Solvable potentials from below for a cosh-type well on the line

(a) A particle on the line has H = −d²/dx² + V with V = (1/2) cosh²x − 4 sech²x (ħ²/2m = 1). E₀ < E₁ < … are its levels among even states. Bound the first levels from below, each by its own solvable potential, and enclose the spacing E₁ − E₀.
(b) As in (a), with V = (1/2) cosh²x − 10 sech²x.

Bounds are rounded outwards (lower ones down, upper ones up). Percentages and bounds on E₁ − E₀ come from the rounded numbers as printed.

(a) Put y = sech²x ∈ (0, 1], so that y′ = −2y tanh x, tanh²x = 1 − y and V = 1/(2y) − 4y.

By the min–max principle, V ≥ V₀ + C everywhere puts each level at least C above the matching level of V₀. The best V₀ can differ for each n.

Level n = 0. The Pöschl–Teller potential V₀ = −77y/16 has levels eₙ = −(7/4 − 2n)² for n < 7/8, and a continuum from 0. Since
  y(V − V₀ − 19/15) = 1/2 − 19y/15 + 13y²/16 = (13/16)(y − 152/195)² + 37/5850 ≥ 0
min–max gives E₀ ≥ −49/16 + 19/15 = −431/240.

Level n = 1. The Pöschl–Teller potential V₀ = −12y has levels eₙ = −(3 − 2n)² for n < 3/2, and a continuum from 0. Since
  y(V − V₀ − 4) = 1/2 − 4y + 8y² = 8(y − 1/4)² ≥ 0
min–max gives E₁ ≥ −1 + 4 = 3.

Level n = 2. The Pöschl–Teller potential V₀ = −30y has levels eₙ = −(5 − 2n)² for n < 5/2, and a continuum from 0. Since
  y(V − V₀ − 36/5) = 1/2 − 36y/5 + 26y² = 26(y − 9/65)² + 1/650 ≥ 0
min–max gives E₂ ≥ −1 + 36/5 = 31/5.

Upper bounds. The eigenvalues of H on any two-dimensional subspace, its Ritz values, lie above E₀ and E₁ in turn. Take φ = sech²x and the orthogonal χ = (y − 4/5)φ. Matrix elements are taken as (g, Hh) = ∫(g′h′ + Vgh). Averaging over the normalized φ², ⟨yⁿ⁺¹⟩/⟨yⁿ⟩ = 2(n + 2)/(2n + 5), so ⟨1/y⟩ = 3/2, ⟨y⟩ = 4/5, ⟨y²⟩ = 24/35 and ⟨y³⟩ = 64/105. Then
  (φ, Hφ) = ⟨1/(2y) + 4 − 8y⟩ = 3/4 + 4 − 32/5 = −33/20
  (φ, Hχ) = ⟨−2/(5y) − 27/10 + 72y/5 − 12y²⟩ = −3/5 − 27/10 + 288/25 − 288/35 = −3/350
  (χ, Hχ) = ⟨8/(25y) + 44/25 − 871y/50 + 176y²/5 − 20y³⟩ = 12/25 + 44/25 − 1742/125 + 4224/175 − 256/21 = 94/375
  ‖χ‖² = ⟨16/25 − 8y/5 + y²⟩ = 16/25 − 32/25 + 24/35 = 8/175
The Ritz values solve (E + 33/20)(E − 329/60) = 9/5600, so E₀ ≤ 23/12 − √((107/30)² + 9/5600) < −1.65 and E₁ ≤ 23/12 + √((107/30)² + 9/5600) < 5.49.

So −1.80 ≤ E₀ ≤ −1.65 and 3.00 ≤ E₁ ≤ 5.49, which gives 4.65 ≤ E₁ − E₀ ≤ 7.29. Numerically (not certified) the levels are −1.674, 4.609 and 11.474, so the lower bounds −1.80, 3.00 and 6.20 miss by 2.0%, 26% and 84% of the first spacing.

(b) Put y = sech²x ∈ (0, 1], so that y′ = −2y tanh x, tanh²x = 1 − y and V = 1/(2y) − 10y.

Level n = 0. The Pöschl–Teller potential V₀ = −266y/25 has levels eₙ = −(14/5 − 2n)² for n < 7/5, and a continuum from 0. Since
  y(V − V₀ − 9/8) = 1/2 − 9y/8 + 16y²/25 = (81/128)(y − 8/9)² + 23y²/3200 ≥ 0
min–max gives E₀ ≥ −196/25 + 9/8 = −1343/200.

Level n = 1. The Pöschl–Teller potential V₀ = −63y/4 has levels eₙ = −(7/2 − 2n)² for n < 7/4, and a continuum from 0. Since
  y(V − V₀ − 27/8) = 1/2 − 27y/8 + 23y²/4 = (23/4)(y − 27/92)² + 7/1472 ≥ 0
min–max gives E₁ ≥ −9/4 + 27/8 = 9/8.

Level n = 2. The Pöschl–Teller potential V₀ = −30y has levels eₙ = −(5 − 2n)² for n < 5/2, and a continuum from 0. Since
  y(V − V₀ − 25/4) = 1/2 − 25y/4 + 20y² = 20(y − 5/32)² + 3/256 ≥ 0
min–max gives E₂ ≥ −1 + 25/4 = 21/4.

Upper bounds. Take φ = sech²x and the orthogonal χ = (y − 4/5)φ. Averaging over the normalized φ², ⟨yⁿ⁺¹⟩/⟨yⁿ⟩ = 2(n + 2)/(2n + 5), so ⟨1/y⟩ = 3/2, ⟨y⟩ = 4/5, ⟨y²⟩ = 24/35 and ⟨y³⟩ = 64/105. Then
  (φ, Hφ) = ⟨1/(2y) + 4 − 14y⟩ = 3/4 + 4 − 56/5 = −129/20
  (φ, Hχ) = ⟨−2/(5y) − 27/10 + 96y/5 − 18y²⟩ = −3/5 − 27/10 + 384/25 − 432/35 = −99/350
  (χ, Hχ) = ⟨8/(25y) + 44/25 − 1063y/50 + 224y²/5 − 26y³⟩ = 12/25 + 44/25 − 2126/125 + 768/25 − 1664/105 = 274/2625
  ‖χ‖² = ⟨16/25 − 8y/5 + y²⟩ = 16/25 − 32/25 + 24/35 = 8/175
The Ritz values solve (E + 129/20)(E − 137/60) = 9801/5600, so E₀ ≤ −25/12 − √((131/30)² + 9801/5600) < −6.646 and E₁ ≤ −25/12 + √((131/30)² + 9801/5600) < 2.480.

So −6.715 ≤ E₀ ≤ −6.646 and 1.125 ≤ E₁ ≤ 2.480, which gives 7.771 ≤ E₁ − E₀ ≤ 9.195. Numerically (not certified) the levels are −6.6633, 2.1544 and 9.4872, so the lower bounds −6.715, 1.125 and 5.250 miss by 0.59%, 12% and 48% of the first spacing.